Thermal correlation of the spin-½ Heisenberg antiferromagnet on the quartz net at T = 8

The infinite quartz net has sites A, B and C in each cell (x,y,z). The bonds are A–B, A–B(−1,0,0), A–C(−1,0,−1), A–C(0,−1,−1), B–C, B–C(0,−1,0) and their translates, where a bare letter means cell 0. Each site has Pauli matrices σ = (X, Y, Z), and H is the sum of σᵢ·σⱼ over bonds. Bound ⟨Z₁Z₂⟩, where spin 1 is on A and spin 2 is on B, in any equilibrium state at temperature T = 8 that has all of H's symmetries.

Bounds are rounded outwards (lower ones down, upper ones up), unless marked "about". Gaps come from the printed numbers.

In equilibrium no local operator a can lower the free energy, which gives the energy–entropy balance ⟨a†[H,a]⟩/T ≥ ⟨a†a⟩ ln(⟨a†a⟩/⟨aa†⟩). The right side is convex, and so at least its tangent (1 + t)⟨a†a⟩ − c⟨aa†⟩ whenever c ≥ eᵗ.

Number the nearby sites 3 = B(−1,0,0), 4 = C(−1,0,−1), 5 = C(0,−1,−1), 6 = A(1,0,0), 7 = C, 8 = C(0,−1,0). Then [H, Z₁] = −2iY₁X₂ + 2iX₁Y₂ − 2iY₁X₃ + 2iX₁Y₃ − 2iY₁X₄ + 2iX₁Y₄ − 2iY₁X₅ + 2iX₁Y₅, and so on. Symmetry, with complex conjugation, reduces the averages needed below to m₁ = ⟨Z₁Z₂⟩, m₂ = ⟨Z₂Z₃⟩, m₃ = ⟨Z₂Z₄⟩ and m₄ = ⟨Z₂Z₅⟩. Each inequality is scaled to whole numbers.

For a lower bound:
a = X₂ − X₁ − iY₁Z₂ + iZ₁Y₂ has ⟨a†a⟩ = 4 − 12m₁, ⟨aa†⟩ = 4 + 4m₁ and ⟨a†[H,a]⟩ = 16 − 120m₁ + 24m₂ + 24m₃ + 24m₄, and with t = 3/2, c = 9/2 gives 10 + 33m₁ + 3m₂ + 3m₃ + 3m₄ ≥ 0.
The positive operator (1 − X₂X₅)(1 − Y₂Y₅) gives 1 − 3m₄ ≥ 0.
The positive operator (1 − X₂X₄)(1 − Y₂Y₄) gives 1 − 3m₃ ≥ 0.
The positive operator (1 − X₂X₃)(1 − Y₂Y₃) gives 1 − 3m₂ ≥ 0.
Added with weights 1, 1, 1, 1, these make 13 + 33m₁ ≥ 0. So m₁ ≥ −13/33, about −0.394.

For an upper bound:
a = X₁X₂ + Y₁Y₂ + Z₁Z₂ has ⟨a†a⟩ = 3 − 6m₁, ⟨aa†⟩ = 3 − 6m₁ and ⟨a†[H,a]⟩ = −72m₁ + 24m₂ + 24m₃ + 24m₄, and with t = 0, c = 1 gives −3m₁ + m₂ + m₃ + m₄ ≥ 0.
a = X₂ − X₁ + iY₁Z₂ − iZ₁Y₂ has ⟨a†a⟩ = 4 + 4m₁, ⟨aa†⟩ = 4 − 12m₁ and ⟨a†[H,a]⟩ = −16 − 88m₁ − 8m₂ − 8m₃ − 8m₄, and with t = −1/4, c = 11/14 gives −13 − 164m₁ − 7m₂ − 7m₃ − 7m₄ ≥ 0.
Added with weights 7, 1, these make −13 − 185m₁ ≥ 0. So m₁ ≤ −13/185, about −0.070.

Imposing this for every a on k connected sites, at 12 equally spaced t up to ±1.1, with stationarity and positive density matrices on k + 1 sites, is a semidefinite program. Gaps are relative to the size of a 14-site cluster's uncertified −0.13.
k | shapes of k sites | unknown averages | m₁ ≥ | m₁ ≤ | gap | time
1 | 1 | 1 | −1.000 | 0.003 | 772% | 0.08 s
2 | 1 | 4 | −0.379 | −0.071 | 237% | 0.1 s
3 | 3 | 38 | −0.280 | −0.080 | 154% | 1 s

At k = 3, the range is [−0.556, 0.334] without the balance inequalities, [−0.556, −0.080] with only the negative t, [−0.280, −0.068] with only the positive t, and [−0.290, −0.078] with four t up to ±0.9. Leaving out stationarity changes neither end by as much as 0.001. At other temperatures, with the t spaced to suit, it is [−0.038, −0.028] at T = 32, [−0.096, −0.050] at T = 16, [−0.556, −0.110] at T = 4 and [−0.556, −0.134] at T = 2.